Raising a lower bound a few operators at a time: 4 electrons in 4 orbitals of formaldehyde oxide with its C–O2 bond stretched to 3.00 Å

Formaldehyde oxide (CH₂O₂, SMILES C=[O+][O-], with its heavy atoms numbered from the left), with its C–O2 bond stretched from 1.25 to 3.00 Å. It lies in the xy plane. Bond lengths in Å: O2–O3 1.29. We keep 4 electrons in 4 atom-centred combinations of RHF/cc-pVDZ orbitals, and freeze the other 20. They are 1 = p(O2), 2 = p(O3), 3 = sp(C), 4 = pz(C).

Let a_p and b_p remove an up and a down electron from orbital p, and E_pq = a_p†a_q + b_p†b_q. Then H = Σ h_pq E_pq + ½ Σ (pq|rs) (E_pq E_rs − δ_qr E_ps) is defined by these rounded integrals, with h_pq = h_qp and (pq|rs) = (qp|rs) = (rs|pq). Any others are set to zero. That can drop small repulsion integrals, apart from their mean field, which we add to h. With that and the rounding, this H is only a model of the active space. Energies are in millihartree.
h11 = −1446, h22 = −1362, h33 = −1401, h44 = −1196, h12 = −121, h13 = −18, h23 = 1
(11|11) = 810, (11|22) = 374, (11|33) = 212, (11|44) = 175, (22|22) = 807, (22|33) = 156, (22|44) = 137, (33|33) = 626, (33|44) = 533, (44|44) = 610
(12|12) = 5, (34|34) = 62
(11|12) = −13, (11|13) = −14, (22|12) = −13, (22|13) = −4, (33|13) = 2, (33|23) = 3, (44|23) = 2

E₀ is the lowest energy of this finite-basis H for N↑ = 2 up and N↓ = 2 down electrons. Write u_p = a_p†a_p and d_p = b_p†b_p for the occupations. ⟨H⟩ is linear in the moments, the expectation values of normal-ordered products, which make up the reduced density matrices (RDMs). As H is real, we can take the state to be real, so that a product and its adjoint have the same moment. We also average every state over exchanging up and down, so that ⟨d1⟩ = ⟨u1⟩ and so on. Minimizing ⟨H⟩ over all values of the moments that meet a chosen set of necessary conditions is a semidefinite program, and gives a lower bound (the variational 2-RDM method, or bootstrap).

The N-representability conditions that we impose are:
- Sum rules: ⟨(N↑ − 2)X⟩ = ⟨(N↓ − 2)X⟩ = 0, where X is 1, a_p†a_q or b_p†b_q.
- Products of occupations have the moments of some probability distribution over determinants. Any other moment has the box bounds ±0.5.
- The square O†O has ⟨O†O⟩ ≥ 0 for every real combination O of the operators in a chosen basis, so that their moment matrix ⟨A†B⟩ is positive semidefinite. It has a block for each way of changing N↑ and N↓, up to exchanging them: a†a (with b†b and 1), a†b, aa, ba, a†a†, a†b†, a and a†. Complete blocks give the P (pair), Q (hole pair) and G (particle–hole) conditions.

This H is small enough to diagonalize, so we do that first. To make a trial state, we take the main kets of the exact lowest state, and optimize and round their amplitudes. This trial state, which we don't normalize, gives an upper bound. In its kets, pq creates the singlet pair a_p†b_q† + a_q†b_p†, and pp creates a_p†b_p†.
ψ = 100|12 33⟩ + 50|22 33⟩ + 45|11 33⟩ − 21|12 44⟩ − 10|11 44⟩ − 10|22 44⟩ − 9|11 23⟩ + 6|13 22⟩
Its energy is U ≈ −4013.257, and its correlation energy, counted from the determinant of its most occupied natural orbitals, is 89. The orbitals hold 0.99, 1.02, 1.91 and 0.08 electrons. By the gap we mean U minus the lower bound, and by a gain or loss a rise or fall of the lower bound. We also solve with complete blocks beforehand, and use that bound and E₀ to judge our progress and decide when to stop.

We start with these operators in the basis:
Complete blocks: a†a†, a†b†
The bound is then −4122.3.

At each step we look for single operators or small groups that would rule out the current minimizer, and shortlist them, mainly by cheap estimates that use ψ. We try each candidate by solving again, and keep the one that raises the bound most per operator. Those that we show or work through are picked afterwards: the winner, and a sample that favours large gains and violations. Choices are made before rounding, and ties or very near ties are broken arbitrarily. Gains, losses and computed bounds follow from the rounded gaps, so a very small gain or loss shows as zero. Moments, matrix entries, weights and other diagnostics are each rounded from unrounded values, so they can disagree in the last digits, or show as zero when small. Numbers are computed in floating point unless they are called proved. Proved bounds are rounded outwards, and the windows between them come from the printed numbers, as do percentages. By the minimizer we mean the optimal moments, taken near their analytic centre if they aren't unique.

The dual solution is a certificate: it writes ⟨H⟩ as the bound plus nonnegative terms, such as weighted squares. A term's slack is its value in ψ, so the slacks add up to the gap and show where the bound, or ψ, falls short. In a tight certificate, an operator's square can therefore have a large weight only if the operator nearly annihilates ψ. A certificate's split into squares isn't unique, so squares that we quote in different places can come from different splits. If a square averages to −v at the minimizer, forcing it up to zero should raise the bound by about kv²/2, where k is its stiffness. A new operator often gains more than that, since it allows other squares too. One extra solve gives the stiffness of every square: 1/k = gᵀ(∇²Φ)⁻¹g, where g is the gradient of that average with respect to the independent moments, and Φ = −μ Σ log det is the interior-point solver's barrier, summed over the blocks and scalar inequalities, at the central path's point with μ = gap/200.

Step 1. The gap is 109.0. We try 22 candidates, and show 10.
Terms with most slack, taking at most one from each block: the square of a1†b1† + 0.91 a2†b2† + 0.12 a1†b2† + 0.12 a2†b1† + … with weight 206 has 36; the square of a1†a4† + 0.96 a2†a4† + 0.08 a3†a4† with weight 118 has 24.
(a) The minimizer has ⟨a1†b4†b2a4⟩ = 0.42 (0.00 in ψ; coefficient 0 in ⟨H⟩) and ⟨a1†a3⟩ = 0.30 (0.05 in ψ; coefficient −72 in ⟨H⟩, counting every term with this moment). For A = a2†b1, B = a4†b4 and C = a2†b3,
⟨A†A⟩ = ⟨u1⟩ − ⟨u1d2⟩ = 0.16
⟨A†B⟩ = −⟨a1†b4†b2a4⟩ = −0.42, ⟨B†B⟩ = ⟨u4⟩ − ⟨u4d4⟩ = 0.30
⟨A†C⟩ = ⟨a1†a3⟩ − ⟨d2a1†a3⟩ = 0.28, ⟨B†C⟩ = −⟨a2†b4†b3a4⟩ = 0.25, ⟨C†C⟩ = ⟨u3⟩ − ⟨u2d3⟩ = 0.27
So O = A + 0.8B − 0.7C has ⟨O†O⟩ = −0.86, against 0.26 in ψ.
Adding a2†b1, a2†b3 and a4†b4 would give the enlarged matrix the lowest eigenvalue −0.40, whose eigenvector's square has stiffness 48, which suggests a gain of 3.8. They gain 4.1.
(b) The minimizer has ⟨d2a1†a2⟩ = 0.33 (0.20 in ψ; coefficient −52 in ⟨H⟩), ⟨u2d2⟩ = 0.00 (0.10 in ψ) and ⟨u1d2⟩ = 0.34. For O = b2a2 − 0.6 b2a1,
⟨O†O⟩ = ⟨u2d2⟩ + 0.36⟨u1d2⟩ − 1.2⟨d2a1†a2⟩ = 0.00 + 0.12 − 0.40 = −0.28, against 0.006 in ψ.
Adding b2a1 and b2a2 would give eigenvalue −0.19 and stiffness 6800, so we expect 123, except that a gain can't exceed the gap. They gain 50.5.
(c) The minimizer has ⟨d1a1†a3⟩ = 0.28 (0.03 in ψ; coefficient −56 in ⟨H⟩), ⟨u1⟩ = 0.500, ⟨u1d1⟩ = 0.00 and ⟨u1d3⟩ = 0.42. For O = a3†b1 + 0.5 a1†b1,
⟨O†O⟩ = [⟨u1⟩ − ⟨u1d3⟩] + 0.25[⟨u1⟩ − ⟨u1d1⟩] − ⟨d1a1†a3⟩ = 0.080 + 0.125 − 0.280 = −0.075, against 0.091 in ψ.
Adding a1†b1 and a3†b1 would give eigenvalue −0.060 and stiffness 1700, so we expect 3.1. They gain 3.7.
Gains from other candidates: a1†b2, a2†b1 and a4†b4 → 1.3; a1†b2 and a2†b2 → 10.0; a3†b1 and a3†b2 → 28.7; b1a1 and b2a1 → 44.1; b1a1 and b1a2 → 44.1; b2a1, b1a2 and b2a2 → 53.5; b1a2 and b2a2 → 50.5.
We keep b2a1 and b2a2. To see why b2a2 and b2a1 go together, note that b2a2|22 33⟩ = b2a1|12 33⟩. These kets have amplitudes 50 and 100 in ψ, so they cancel in b2a2 − 0.5 b2a1. Its square averages to 0.0018 in ψ, against 0.10 for b2a2 alone. The new certificate has b2a1 in the square of b2a2 − 0.56 b2a1, with weight 296.

Step 2. The gap is 58.5. We try 23 candidates, and show 10.
Terms with most slack: the square of a3†a4† + 0.6 a1†a4† + … with weight 98 has 11; the square of a1†b1† + 0.77 a2†b2† + 0.21 a1†b2† + 0.21 a2†b1† + … with weight 148 has 11; 281⟨u1u4d2d4⟩ has 5.
(a) The minimizer has ⟨a1†b2†b4a4⟩ = 0.40 (0.00 in ψ; coefficient 0 in ⟨H⟩), ⟨u1d2⟩ = 0.42 and ⟨u4d4⟩ = 0. For O = b4a4 − 0.6 b2a1,
⟨O†O⟩ = ⟨u4d4⟩ + 0.36⟨u1d2⟩ − 1.2⟨a1†b2†b4a4⟩ = 0.00 + 0.15 − 0.48 = −0.33, against 0.19 in ψ.
Adding b4a4 would give eigenvalue −0.37 and stiffness 18, so we expect 1.2. It gains 1.0. The new minimizer satisfies this square mainly by moving ⟨a1†b2†b4a4⟩ from 0.40 to 0.00.
(b) The minimizer has ⟨d1a1†a2⟩ = 0.32 (0.18 in ψ; coefficient −52 in ⟨H⟩) and ⟨u1d1⟩ = 0.05. For O = b1a1 − 0.6 b2a1,
⟨O†O⟩ = ⟨u1d1⟩ + 0.36⟨u1d2⟩ − 1.2⟨d1a1†a2⟩ = 0.050 + 0.151 − 0.384 = −0.183, against 0.014 in ψ.
Adding b1a1 would give eigenvalue −0.18 and stiffness 2200, so we expect 36. It gains 37.4.
Gains from other candidates: a1†a4 and b1†b4 → 0.7; a3†a4 and b1†b4 → 1.6; a3†a4 and b2†b4 → 1.6; a1†b1 and a2†b1 → 11.8; a1†b2, a2†b1 and a4†b4 → 0.7; a3†b4, a4†b1 and a4†b2 → 6.4; b4a1 and b1a4 → 0.6; b3a3 → 1.0.
We keep b1a1, which takes a pair from p(O2). Note that b1a1|11 33⟩ = b2a1|12 33⟩. These kets have amplitudes 45 and 100 in ψ, so they cancel in b1a1 − 0.45 b2a1. Its square averages to 0.0053 in ψ, against 0.089 for b1a1 alone. The new certificate has b1a1 in the square of b2a2 − 0.91 b2a1 + 0.85 b1a1, with weight 167.

Step 3. The gap is 21.13. We try 22 candidates, and show 7.
(a) The minimizer has ⟨a1†b4†b2a4⟩ = 0.40 (0.00 in ψ; coefficient 0 in ⟨H⟩) and ⟨a2†b4†b2a4⟩ = −0.44 (0.00 in ψ; coefficient 0 in ⟨H⟩). For A = a4†b4, B = a2†b1 and C = a2†b2,
⟨A†A⟩ = ⟨u4⟩ − ⟨u4d4⟩ = 0.22
⟨A†B⟩ = −⟨a1†b4†b2a4⟩ = −0.40, ⟨B†B⟩ = ⟨u1⟩ − ⟨u1d2⟩ = 0.11
⟨A†C⟩ = −⟨a2†b4†b2a4⟩ = 0.44, ⟨B†C⟩ = ⟨a1†a2⟩ − ⟨d2a1†a2⟩ = 0.17, ⟨C†C⟩ = ⟨u2⟩ − ⟨u2d2⟩ = 0.41
So O = A + 0.9B − 0.7C has ⟨O†O⟩ = −1.0, against 0.04 in ψ.
Adding a2†b1, a2†b2 and a4†b4 would give eigenvalue −0.45 and stiffness 11, so we expect 1.1. They gain 1.02.
(b) The minimizer has ⟨d1a1†a3⟩ = 0.29 (0.03 in ψ; coefficient −56 in ⟨H⟩), ⟨d1a2†a3⟩ = −0.24 (−0.02 in ψ; coefficient 0 in ⟨H⟩), ⟨u1d1⟩ = 0.10, ⟨u1d2⟩ = 0.39, ⟨u1d3⟩ = 0.43 and ⟨d1a1†a2⟩ = 0.18. For O = b1a1 − 0.7 b3a1 − 0.6 b2a1,
⟨O†O⟩ = ⟨u1d1⟩ + 0.49⟨u1d3⟩ + 0.36⟨u1d2⟩ − 1.4⟨d1a1†a3⟩ − 1.2⟨d1a1†a2⟩ + 0.84⟨d1a2†a3⟩ = 0.10 + 0.21 + 0.14 − 0.41 − 0.22 − 0.20 = −0.38, against 0.18 in ψ.
Adding b3a1 would give eigenvalue −0.21 and stiffness 260, so we expect 5.7. It gains 6.28.
Gains from other candidates: a3†a4 and b1†b4 → 3.68; a3†b1 and a4†b4 → 3.23; a3†b4 and a4†b1 → 1.34; b1a3 → 5.31; b4a4 → 0.57.
We keep b3a1, which takes a pair from p(O2) and sp(C).

Step 4. The gap is 14.85. We try 22 candidates, and show 12.
(a) The minimizer has ⟨a1†b4†b3a4⟩ = 0.21 (0.00 in ψ; coefficient 0 in ⟨H⟩), ⟨u4⟩ = 0.12, ⟨u1u4⟩ = 0.10 and ⟨u3u4⟩ = 0.01. For O = a1†a4 − 0.8 b3†b4,
⟨O†O⟩ = [⟨u4⟩ − ⟨u1u4⟩] + 0.64[⟨u4⟩ − ⟨u3u4⟩] − 1.6⟨a1†b4†b3a4⟩ = 0.02 + 0.07 − 0.34 = −0.25, against 0.048 in ψ.
Adding a1†a4 and b3†b4 would give eigenvalue −0.15 and stiffness 370, so we expect 4.2. They gain 1.79.
(b) The minimizer has ⟨u3d4⟩ = 0.077 (0.00 in ψ), ⟨u3⟩ = 0.85, ⟨u4⟩ = 0.120 and ⟨a3†b3†b4a4⟩ = −0.222. For O = a3†b4 − 0.3 a4†b3,
⟨O†O⟩ = [⟨u4⟩ − ⟨u3d4⟩] + 0.09[⟨u3⟩ − ⟨u3d4⟩] + 0.6⟨a3†b3†b4a4⟩ = 0.043 + 0.070 − 0.133 = −0.020, against 0.0081 in ψ.
Adding a3†b4 and a4†b3 would give eigenvalue −0.020 and stiffness 19000, so we expect 3.8. They gain 2.92.
(c) The minimizer has ⟨a1†b2†b4a4⟩ = 0.39 (0.00 in ψ; coefficient 0 in ⟨H⟩), ⟨a1†b1†b4a4⟩ = −0.19 (0.00 in ψ; coefficient 0 in ⟨H⟩), ⟨u1d1⟩ = 0.11, ⟨u1d2⟩ = 0.41, ⟨u4d4⟩ = 0 and ⟨d1a1†a2⟩ = 0.19. For O = b4a4 − 0.7 b2a1 + 0.6 b1a1,
⟨O†O⟩ = ⟨u4d4⟩ + 0.49⟨u1d2⟩ + 0.36⟨u1d1⟩ − 1.4⟨a1†b2†b4a4⟩ + 1.2⟨a1†b1†b4a4⟩ − 0.84⟨d1a1†a2⟩ = 0.00 + 0.20 + 0.04 − 0.55 − 0.23 − 0.16 = −0.70, against 0.12 in ψ.
Adding b4a4 would give eigenvalue −0.47 and stiffness 6.9, so we expect 0.76. It gains 0.88.
Gains from other candidates: a1†a4, a4†a2 and b1†b4 → 0.72; a1†a4 and b1†b4 → 0.43; a1†a4, b1†b4 and b4†b2 → 0.72; a3†a4 and b1†b4 → 1.79; a1†b2 and a3†b2 → 0.88; a3†b1 and a4†b4 → 1.09; a3†b3 and a4†b4 → 0.75; b1a2 → 3.49; b1a3 → 3.74.
We keep b1a3, which takes a pair from p(O2) and sp(C). The new certificate has b1a3 in the square of b2a2 − 0.41 b2a1 − 0.27 b1a1 + 0.19 b1a3 + …, with weight 163, and its cross terms with b1a3 supply −17 of the coefficient −56 of ⟨d1a1†a3⟩ in ⟨H⟩.

Step 5. The gap is 11.11. We try 22 candidates, and show 8.
(a) The minimizer has ⟨u3d4⟩ = 0.060 (0.00 in ψ), ⟨u3⟩ = 0.88, ⟨u4⟩ = 0.090 and ⟨a3†b3†b4a4⟩ = −0.222. For O = a3†b4 − 0.3 a4†b3,
⟨O†O⟩ = [⟨u4⟩ − ⟨u3d4⟩] + 0.09[⟨u3⟩ − ⟨u3d4⟩] + 0.6⟨a3†b3†b4a4⟩ = 0.030 + 0.074 − 0.133 = −0.029, against 0.0081 in ψ.
Adding a3†b4 and a4†b3 would give eigenvalue −0.028 and stiffness 13000, so we expect 5.1. They gain 3.48.
(b) The minimizer has ⟨d2a1†a3⟩ = 0.15 (0.01 in ψ; coefficient −16 in ⟨H⟩), ⟨d2a2†a3⟩ = −0.092 (−0.02 in ψ; coefficient 0 in ⟨H⟩), ⟨u1d2⟩ = 0.42, ⟨u2d2⟩ = 0.117, ⟨u2d3⟩ = 0.46 and ⟨d2a1†a2⟩ = 0.208. For O = b2a2 − 0.6 b2a1 + 0.4 b2a3,
⟨O†O⟩ = ⟨u2d2⟩ + 0.36⟨u1d2⟩ + 0.16⟨u2d3⟩ − 1.2⟨d2a1†a2⟩ + 0.8⟨d2a2†a3⟩ − 0.48⟨d2a1†a3⟩ = 0.117 + 0.151 + 0.074 − 0.250 − 0.074 − 0.072 = −0.054, against 0.060 in ψ.
Adding b2a3 would give eigenvalue −0.090 and stiffness 220, so we expect 0.89. It gains 1.54.
(c) The minimizer has ⟨a1†b2†b4a4⟩ = 0.27 (0.00 in ψ; coefficient 0 in ⟨H⟩), ⟨a1†b1†b4a4⟩ = −0.14 (0.00 in ψ; coefficient 0 in ⟨H⟩), ⟨u1d1⟩ = 0.11, ⟨u4d4⟩ = 0 and ⟨d1a1†a2⟩ = 0.19. For O = b4a4 + 0.7 b1a1 − 0.6 b2a1,
⟨O†O⟩ = ⟨u4d4⟩ + 0.49⟨u1d1⟩ + 0.36⟨u1d2⟩ + 1.4⟨a1†b1†b4a4⟩ − 1.2⟨a1†b2†b4a4⟩ − 0.84⟨d1a1†a2⟩ = 0.00 + 0.05 + 0.15 − 0.20 − 0.32 − 0.16 = −0.48, against 0.077 in ψ.
Adding b4a4 would give eigenvalue −0.34 and stiffness 5.5, so we expect 0.32. It gains 0.71.
Gains from other candidates: a1†a4, b1†b4 and b4†b2 → 0.28; a3†a4 and b1†b4 → 1.36; a3†b3 and a4†b4 → 1.72; b4a1 and b1a4 → 0.14; b3a3 → 0.30.
We keep a3†b4 and a4†b3. Note that a3†b4|12 44⟩ = −a4†b3|12 33⟩. These kets have amplitudes −21 and 100 in ψ, so they cancel in a3†b4 − 0.21 a4†b3. Its square averages to 0.00022 in ψ, against 0.042 for a3†b4 alone. The new certificate has a4†b3 in the square of a3†b4 − 0.24 a4†b3, with weight 186, and its cross terms with a4†b3 supply 89 of the coefficient 124 of ⟨a3†b3†b4a4⟩ in ⟨H⟩.

Step 6. The gap is 7.63. We try 22 candidates, and show 6.
Terms with most slack: the square of a3†b4† + a4†b3† − 0.3 a1†b4† − 0.3 a4†b1† + … with weight 15 has 1.2; the square of b2a2 − 0.62 b2a1 + 0.24 b1a1 + 0.11 b1a3 + … with weight 288 has 1.1; 7.3⟨u1u3d1d3⟩ has 0.6.
add | lowest eigenvector of the enlarged matrix | eigenvalue −v | eigenvector's square in ψ | k | kv²/2 | gain
a1†a4, b1†b4 | 0.7 a1†a4 + 0.7 b1†b4 | −0.17 | 0.021 | 5.1 | 0.07 | 0.03
a4†a3, b1†b4 | 0.9 b1†b4 − 0.3 a4†a3 | −0.094 | 0.13 | 170 | 0.75 | 0.49
a1†b4 | 0.7 a3†b4 − 0.6 a1†b4 − 0.4 a4†b3 | −0.11 | 0.083 | 180 | 1.1 | 1.15
a4†b1 | 0.8 a3†b4 + 0.5 a4†b1 − 0.3 a4†b3 | −0.19 | 0.12 | 130 | 2.3 | 1.05
b2a3 | 0.5 b2a2 + 0.5 b2a3 − 0.5 b2a1 − 0.3 b1a3 + … | −0.12 | 0.076 | 200 | 1.4 | 1.20
b4a4 | 0.8 b4a4 + 0.4 b1a1 − 0.3 b2a1 − 0.3 b3a1 + … | −0.40 | 0.076 | 8.4 | 0.67 | 0.88
We keep b2a3, which takes a pair from p(O3) and sp(C). The new certificate has b2a3 in the square of b1a1 − 0.72 b2a1 + 0.57 b2a2 + 0.34 b2a3 + …, with weight 12, and its cross terms with b2a3 supply −6.1 of the coefficient −16 of ⟨d2a1†a3⟩ in ⟨H⟩.

Step 7. The gap is 6.43. We try 22 candidates, and show 9.
Slack in each block or other part of the certificate, leaving out any that rounds to zero: determinants 0.8, a†b 0.1, ba 2.3, a†a† 1.6, a†b† 1.6.
(a) The minimizer has ⟨u3d4⟩ = 0.20 (0.00 in ψ), ⟨d4a2†a3⟩ = −0.083 (0.00 in ψ; coefficient 8 in ⟨H⟩), ⟨u2d4⟩ = 0.19 (0.02 in ψ) and ⟨u4⟩ = 0.228. For O = a3†b4 − 0.9 a2†b4,
⟨O†O⟩ = [⟨u4⟩ − ⟨u3d4⟩] + 0.81[⟨u4⟩ − ⟨u2d4⟩] + 1.8⟨d4a2†a3⟩ = 0.028 + 0.031 − 0.149 = −0.090, against 0.059 in ψ.
Adding a2†b4 would give eigenvalue −0.063 and stiffness 780, so we expect 1.5. It gains 1.82.
(b) The minimizer has ⟨a1†b3†b4a4⟩ = 0.30 (−0.01 in ψ; coefficient 0 in ⟨H⟩), ⟨u1⟩ = 0.50 and ⟨u1d4⟩ = 0.07. For O = a3†b4 + 0.5 a4†b1,
⟨O†O⟩ = [⟨u4⟩ − ⟨u3d4⟩] + 0.25[⟨u1⟩ − ⟨u1d4⟩] − ⟨a1†b3†b4a4⟩ = 0.028 + 0.108 − 0.300 = −0.164, against 0.17 in ψ.
Adding a4†b1 would give eigenvalue −0.16 and stiffness 76, so we expect 1.0. It gains 0.51.
Gains from other candidates: a3†a2, u4 and b3†b2 → 0.01; a3†a2 and b3†b2 → 0.00; a3†a4, a4†a1 and b3†b4 → 0.32; a3†a4, b3†b4 and b4†b1 → 0.32; b1a2 → 1.34; b3a2 → 1.53; b4a4 → 0.69.
We keep a2†b4, which moves an electron from pz(C) to p(O3) and flips its spin. Since a2†b4 takes an electron from the nearly empty pz(C), it nearly annihilates ψ, and its square averages to only 0.021 there. The new certificate has a2†b4 in the square of a3†b4 − 0.24 a4†b3 − 0.1 a2†b4, with weight 190.

Step 8. The gap is 4.61. We try 22 candidates, and show 8.
Terms with most slack: 8.7⟨u1u3d1d3⟩ has 0.7; the square of b2a2 − 0.63 b1a1 − 0.23 b2a1 + 0.12 b1a3 + … with weight 212 has 0.7; 34⟨u1u4d2d4⟩ has 0.6.
(a) The minimizer has ⟨a1†b2†b4a4⟩ = 0.17 (0.00 in ψ; coefficient 0 in ⟨H⟩), ⟨a1†b1†b4a4⟩ = −0.12 (0.00 in ψ; coefficient 0 in ⟨H⟩), ⟨u1d1⟩ = 0.10, ⟨u1d2⟩ = 0.40, ⟨u4d4⟩ = 0.02 and ⟨d1a1†a2⟩ = 0.18. For O = b4a4 + 0.8 b1a1 − 0.6 b2a1,
⟨O†O⟩ = ⟨u4d4⟩ + 0.64⟨u1d1⟩ + 0.36⟨u1d2⟩ + 1.6⟨a1†b1†b4a4⟩ − 1.2⟨a1†b2†b4a4⟩ − 0.96⟨d1a1†a2⟩ = 0.02 + 0.06 + 0.14 − 0.19 − 0.20 − 0.17 = −0.34, against 0.069 in ψ.
Adding b4a4 would give eigenvalue −0.29 and stiffness 2.0, so we expect 0.08. It gains 0.31.
(b) The minimizer has ⟨a1†b3†b4a4⟩ = 0.22 (−0.01 in ψ; coefficient 0 in ⟨H⟩), ⟨u1⟩ = 0.50, ⟨u4⟩ = 0.12, ⟨u1d4⟩ = 0.07, ⟨u2d4⟩ = 0.07, ⟨u3d4⟩ = 0.08 and ⟨d4a2†a3⟩ = 0.00. For O = a3†b4 + 0.7 a2†b4 + 0.7 a4†b1,
⟨O†O⟩ = [⟨u4⟩ − ⟨u3d4⟩] + 0.49[⟨u4⟩ − ⟨u2d4⟩] + 0.49[⟨u1⟩ − ⟨u1d4⟩] − 1.4⟨d4a2†a3⟩ − 1.4⟨a1†b3†b4a4⟩ − 0.98⟨a1†b2†b4a4⟩ = 0.04 + 0.02 + 0.21 + 0.00 − 0.31 − 0.17 = −0.21, against 0.30 in ψ.
Adding a4†b1 would give eigenvalue −0.13 and stiffness 10, so we expect 0.08. It gains 0.33.
(c) The minimizer has ⟨u1u4⟩ = 0.113 (0.02 in ψ), ⟨a1†b1†b4a4⟩ = −0.115 (0.00 in ψ; coefficient 0 in ⟨H⟩) and ⟨u4⟩ = 0.124. For O = b1†b4 + 0.3 a4†a1,
⟨O†O⟩ = [⟨u4⟩ − ⟨u1u4⟩] + 0.09[⟨u1⟩ − ⟨u1u4⟩] + 0.6⟨a1†b1†b4a4⟩ = 0.011 + 0.035 − 0.069 = −0.023, against 0.064 in ψ.
Adding a4†a1 and b1†b4 would give eigenvalue −0.022 and stiffness 27, so we expect 0.01. They gain 0.01.
Gains from other candidates: a1†a4 and b4†b2 → 0.01; a1†a4, b4†b2 and b4†b3 → 0.13; a3†a2 and b3†b2 → 0.12; a4†a2, a4†a3 and b1†b4 → 0.13; a4†a2 and b1†b4 → 0.01.
We keep a4†b1, which moves an electron from p(O2) to pz(C) and flips its spin.

Step 9. The gap is 4.28. We try 19 candidates, and show 7.
Gains from some candidates: a3†a2 and b3†b2 → 0.08; a1†b4 and a4†b2 → 0.06; a4†b2 → 0.05; b1a2 → 0.03; b3a2 → 0.13; b3a3 → 0.13; b4a4 → 0.05.
A larger group can help where its members can't. So when progress is slow, we may also add many of a block's operators at once, and repeatedly drop those that the certificate needs least. Of the groups along the way that are small enough for one step (never over 14) and keep over 15% of the gain that the pruning starts with, we take the one that gains most per operator. Blocks that are hardly violated or lack fewer than four operators are left out. A dash means that the operators added gain too little to be worth pruning, or that pruning left no such group.
block | lowest eigenvalue if complete | missing operators | gain from all | group left by pruning | its gain | per operator
a†a | −0.25 | 33 | 3.68 | a3†a4, a4†a3, b3†b4, b4†b3 | 1.23 | 0.31
a†b | −0.17 | 12 | 0.74 | a1†b1, a1†b2, a1†b4, a2†b2, a2†b3, a3†b1, a3†b2, a3†b3, a4†b4 | 0.67 | 0.074
ba | −0.20 | 10 | 2.01 | b4a3, b3a4 | 1.02 | 0.51
We keep b4a3 and b3a4.

Step 10. The gap is 3.26. We try 22 candidates.
Slack by part: determinants 2.01, a†b 0.16, ba 0.40, a†a† 0.10, a†b† 0.59.
Terms with most slack: 10⟨u1u3d1d3⟩ has 0.7; 34⟨u1u4d2d4⟩ has 0.6; 121⟨u1u2d1d3⟩ has 0.38.
As a check, we then solve for each operator not yet in block a†b, with these gains: a1†b1 → 0.00; a1†b2 → 0.00; a1†b3 → 0.00; a1†b4 → 0.03; a2†b1 → 0.00; a2†b2 → 0.00; a2†b3 → 0.00; a3†b1 → 0.00; a3†b2 → 0.00; a3†b3 → 0.00; a4†b2 → 0.04; a4†b4 → 0.00.
And for each not yet in block ba: b4a1 → 0.01; b1a2 → 0.11; b3a2 → 0.16; b4a2 → 0.00; b3a3 → 0.08; b1a4 → 0.01; b2a4 → 0.00; b4a4 → 0.04.
The best of these is also the best of our candidates. We keep b3a2, which takes a pair from p(O3) and sp(C).

Step 11. The gap is 3.10. We try 22 candidates, and show 5.
Gains from some candidates: a3†a2 and b3†b2 → 0.02; a1†b4 → 0.10; a4†b2 → 0.07; b4a1 → 0.00; b4a4 → 0.06.
We again try pruning whole blocks.
block | lowest eigenvalue if complete | missing operators | gain from all | group left by pruning | its gain | per operator
a†a | −0.20 | 33 | 2.51 | 1, u1, u2, u3, a3†a4, a4†a3, d2, b3†b2, b3†b4, b4†b3 | 0.66 | 0.066
a†b | −0.18 | 12 | 0.17 | – | – | –
ba | −0.20 | 7 | 0.83 | b3a3, b4a4 | 0.79 | 0.40
We keep b3a3 and b4a4.

Step 12. The gap is 2.305. We try 28 candidates, and show 5.
Slack by part: determinants 1.07, a†b 0.04, ba 0.29, a†a† 0.44, a†b† 0.47.
Terms with most slack: 8.6⟨u1u3d1d3⟩ has 0.7; the square of a1†a3† − 0.2 a1†a2† + … with weight 20 has 0.43; 17⟨u1u4d2d4⟩ has 0.29.
Gains from some candidates: a1†a4, b1†b4 and b3†b4 → 0.001; u2, b1†b2, d2 and d3 → 0.068; b4a1 → 0.000; b4a1 and b1a4 → 0.030; b1a2 → 0.009.
We again try pruning whole blocks.
block | lowest eigenvalue if complete | missing operators | gain from all | group left by pruning | its gain | per operator
a†a | −0.058 | 33 | 1.976 | 1, u1, a1†a2, a2†a1, u3, d1 | 1.240 | 0.207
a†b | −0.046 | 12 | 0.352 | a1†b1, a1†b2, a1†b3, a2†b1, a2†b2, a2†b3, a3†b2, a3†b3 | 0.323 | 0.040
ba | −0.057 | 5 | 0.035 | – | – | –
We keep the constant, u1, a1†a2, a2†a1, u3 and d1.

In tables, O combines the new operators, and perhaps some already in the basis, so that its square has a negative average at the minimizer.

Steps 13 to 15, showing only what we keep:
step | gap | add | O | ⟨O†O⟩ | in ψ | gain
13 | 1.065 | b3†b2 | u1 − 0.6 b3†b2 + 0.57 d1 − 0.4 a1†a2 + 0.4 a2†a1 − 0.8 | −0.0018 | 0.011 | 0.126
14 | 0.939 | a1†a3 | (no short one found with round coefficients and a sizeable violation) | – | – | 0.091
15 | 0.848 | d2 | (no short one found with round coefficients and a sizeable violation) | – | – | 0.123

With 24 operators added, the bound is −4013.982 and the gap is 0.725. We stop here to keep the program small.

To judge what completing one block would gain, we can add up kv²/2 over the negative eigenvectors that it would have at the last minimizer:
block | lowest eigenvalue | Σ kv²/2 | gain
a†a | −0.21 | 0.040 | 0.396
a†b | −0.22 | 0.042 | 0.183
aa | 0 | 0 | 0.000
ba | −0.21 | 0.006 | 0.119
Completing every block, which gives all of P, Q and G, would leave a gap of 0.182. Adding the T1 and T2 conditions as well, ⟨O†O + OO†⟩ ≥ 0 for every cubic O, would leave 0.042.

To see which of the first 14 choices still matter, we take each out of the final basis in turn:
operators | gain when added | loss if removed now
b2a1, b2a2 | 50.5 | 11.48
b1a1 | 37.4 | 2.97
b3a1 | 6.28 | 0.793
b1a3 | 3.74 | 0.696
a3†b4, a4†b3 | 3.48 | 0.000
b2a3 | 1.20 | 0.494
a2†b4 | 1.82 | 0.000
a4†b1 | 0.33 | 0.000
b4a3, b3a4 | 1.02 | 0.599
b3a2 | 0.16 | 0.010
b3a3, b4a4 | 0.79 | 1.187
1, u1, a1†a2, a2†a1, u3, d1 | 1.240 | 1.580
b3†b2 | 0.126 | 0.222
a1†a3 | 0.091 | 0.160

Call an orbital full if it holds over 1.5 electrons in ψ, empty if under 0.5, and otherwise half-full. This is what the bound loses when a whole class of operators is taken out of the basis, leaving aside the constant and any linear operators:
takes electrons from | puts them into | operators | loss
half-full | half-full | 5 | 1.580
full | half-full | 1 | 0.160
full | full | 1 | 1.292
half-full | full | 1 | 0.222
empty | half-full | 1 | 0.000
empty | full | 1 | 0.000
half-full | empty | 1 | 0.000
full | empty | 1 | 0.000
half-full, half-full | – | 3 | 11.49
full, half-full | – | 4 | 3.35
full, full | – | 1 | 1.179
empty, full | – | 2 | 0.599
empty, empty | – | 1 | 1.165
– | half-full, half-full | 5 | 18.76
– | full, half-full | 6 | 14.03
– | empty, half-full | 6 | 0.872
– | empty, full | 3 | 0.872
– | full, full | 1 | 1.034
– | empty, empty | 1 | 0.406

A cheaper search takes the candidate with the highest score per operator at each step, without trying the others. Let −v be the lowest eigenvalue that the candidate's block would have at the minimizer, and s the average in ψ of that eigenvector's square. From the same start, each score picks up to 13 operators, and stops sooner if it finds no candidate that fits. These are its picks, and the gap after each:
By the violation v: a4†a1, a4†a2, b4†b1 and b4†b2 → 107.4; a3†a4 → 106.2; b4†b3 → 104.3; a4†a3 → 101.3; b1a1, b2a1 and b2a2 → 15.94; b4a4 → 15.49; b3a1 → 12.84; b1†b4 → 11.40.
By the relative violation v/(v + s): b2a1 and b2a2 → 58.5; b1a1 → 21.13; b4a4 → 20.56; b3a3 → 19.97; b3a1 → 7.04; b3a2 → 6.29; b1a2 → 4.54; b2a3 → 4.21; a1†a4 and b1†b4 → 4.21; a2†a4 → 4.17; b2†b4 → 4.14.
By their product v²/(v + s): a4†a1, a4†a2, b4†b1 and b4†b2 → 107.4; a3†a4 → 106.2; b1a1, b2a1, b1a2 and b2a2 → 18.27; b4a4 → 17.26; b3a1 → 10.61; a1†a4 and b1†b4 → 8.99.
By the estimate kv²/2, capped at gap × v/(v + s): b2a1 and b2a2 → 58.5; b1a1 → 21.13; a1†a4 and b3†b4 → 17.45; b3a2 → 14.25; a4†a1 → 12.67; b1a2 → 10.94; b3a1 → 9.34; a3†b4 and a4†b3 → 6.17; b1a3 → 4.92; a4†b1 → 4.36.
The search above, which also added many operators at once and pruned them, left 3.10 after 13 operators.

The sum-of-squares certificate for the conditions that we chose, rounded to rational numbers and verified in exact arithmetic, proves E₀ ≥ −4013.983. These are some of its main squares:
weight | operator | slack
332 | b2a2 − 0.44 b2a1 − 0.16 b1a1 + 0.03 b2a3 + … | 0.07
280 | b1a1 − 0.45 b2a1 − 0.09 b3a1 − 0.08 b1a3 + … | 0.01
222 | b4a4 + 0.22 b3a3 + … | 0.02
202 | a2†b2† + 0.29 a1†b2† + 0.29 a2†b1† + 0.28 a1†b1† + … | 0.01
115 | u1 − 0.4 a1†a2 + 0.39 a2†a1 − 0.61 + … | 0.25
18 | a1†b2† − a2†b1† + 0.22 a1†b3† − 0.22 a3†b1† + … | 0.08
Note that b4a4|12 44⟩ = b3a3|12 33⟩. These kets have amplitudes −21 and 100 in ψ, so they cancel in b4a4 + 0.21 b3a3. Its square averages to 0.00002 in ψ, against 0.042 for b4a4 alone.

With the trial state, we have proved −4013.983 ≤ E₀ ≤ −4013.257, a window of 0.726, or 0.82% of ψ's correlation energy. Our earlier diagonalization gave E₀ ≈ −4013.295, so the lower bound is off by 0.688 and the upper by 0.038.